Contact wells on a network of wires

(a) A network has the vertices A, B, wires of lengths AB = 1, and one infinite lead at A and one infinite lead at B. A continuous ψ on it has the energy ∫ψ′² − Σgᵢψ(i)², with g = (−1/2, 3/2) at the vertices. Enclose the lowest energy E₀.
(b) As in (a), with g = (−1/2, 2).
(c) As in (a), with g = (−1/2, 3).

Bounds are rounded outwards (lower ones down, upper ones up). Gaps and percentages come from the rounded numbers as printed.

(a) At fixed values v on the wells, the least ∫(ψ′² + κ²ψ²) is κv·Mv. A stretch of length L adds coth κL to M's diagonal at both ends and −1/sinh κL between them, and a half-line adds 1. So E₀ ≥ −κ² exactly when κM − diag g ≥ 0, and as no off-diagonal entry is positive it is enough that κ(Mv)ᵢ ≥ gᵢvᵢ for one positive v. Rational e^κ makes M rational.

κ = ln 3 gives (coth, 1/sinh) = (5/4, 3/4) for L = 1. With v = (1, 1),
  (3/2) ln 3 ≥ −1/2, as (Mv)₁ = 9/4 − 3/4 = 3/2
  (3/2) ln 3 ≥ 3/2, as (Mv)₂ = −3/4 + 9/4 = 3/2
so E₀ ≥ −ln²3 > −1.207.

κ = ln(11/5) gives (coth, 1/sinh) = (73/48, 55/48) for L = 1. With v = (1, 2),
  (11/48) ln(11/5) ≥ −1/2, as (Mv)₁ = 121/48 − 55/24 = 11/48
  (187/48) ln(11/5) ≥ 3, as (Mv)₂ = −55/48 + 121/24 = 187/48
so E₀ ≥ −ln²(11/5) > −0.622.

κ = ln 2 gives (coth, 1/sinh) = (5/3, 4/3) for L = 1. Then v = (1, 3) has Mv = (−4/3, 20/3), and κv·Mv = (−4/3 + 20) ln 2 < −1/2 + 27/2 = Σgv². So E₀ ≤ −ln²2 < −0.480.

So −0.622 ≤ E₀ ≤ −0.480, a gap of 29% of |E₀|. Numerically (uncertified) E₀ ≈ −0.4922. On the same scale the lower bounds −1.207 and −0.622 miss it by 145% and 26%, and the upper by 2.5%.

(b) κ = ln 4 gives (coth, 1/sinh) = (17/15, 8/15) for L = 1. With v = (1, 1),
  (8/5) ln 4 ≥ −1/2, as (Mv)₁ = 32/15 − 8/15 = 8/5
  (8/5) ln 4 ≥ 2, as (Mv)₂ = −8/15 + 32/15 = 8/5
so E₀ ≥ −ln²4 > −1.922.

κ = ln(8/3) gives (coth, 1/sinh) = (73/55, 48/55) for L = 1. With v = (4, 13),
  −(112/55) ln(8/3) ≥ −2, as (Mv)₁ = 512/55 − 624/55 = −112/55
  (1472/55) ln(8/3) ≥ 26, as (Mv)₂ = −192/55 + 1664/55 = 1472/55
so E₀ ≥ −ln²(8/3) > −0.963.

κ = ln(5/2) gives (coth, 1/sinh) = (29/21, 20/21) for L = 1. Then v = (1, 2) has Mv = (10/21, 80/21), and κv·Mv = (10/21 + 160/21) ln(5/2) < −1/2 + 8 = Σgv². So E₀ ≤ −ln²(5/2) < −0.839.

So −0.963 ≤ E₀ ≤ −0.839, a gap of 13% of |E₀|. Numerically (uncertified) E₀ ≈ −0.9421. On the same scale the lower bounds −1.922 and −0.963 miss it by 104% and 2.2%, and the upper by 11%.

(c) κ = ln 6 gives (coth, 1/sinh) = (37/35, 12/35) for L = 1. With v = (1, 1),
  (12/7) ln 6 ≥ −1/2, as (Mv)₁ = 72/35 − 12/35 = 12/7
  (12/7) ln 6 ≥ 3, as (Mv)₂ = −12/35 + 72/35 = 12/7
so E₀ ≥ −ln²6 > −3.211.

κ = ln(9/2) gives (coth, 1/sinh) = (85/77, 36/77) for L = 1. With v = (1, 5),
  −(18/77) ln(9/2) ≥ −1/2, as (Mv)₁ = 162/77 − 180/77 = −18/77
  (774/77) ln(9/2) ≥ 15, as (Mv)₂ = −36/77 + 810/77 = 774/77
so E₀ ≥ −ln²(9/2) > −2.263.

κ = ln 4 gives (coth, 1/sinh) = (17/15, 8/15) for L = 1. Then v = (0, 1) has Mv = (−8/15, 32/15), and κv·Mv = (32/15) ln 4 < 3 = Σgv². So E₀ ≤ −ln²4 < −1.921.

So −2.263 ≤ E₀ ≤ −1.921, a gap of 15% of |E₀|. Numerically (uncertified) E₀ ≈ −2.2172. On the same scale the lower bounds −3.211 and −2.263 miss it by 45% and 2.1%, and the upper by 13%.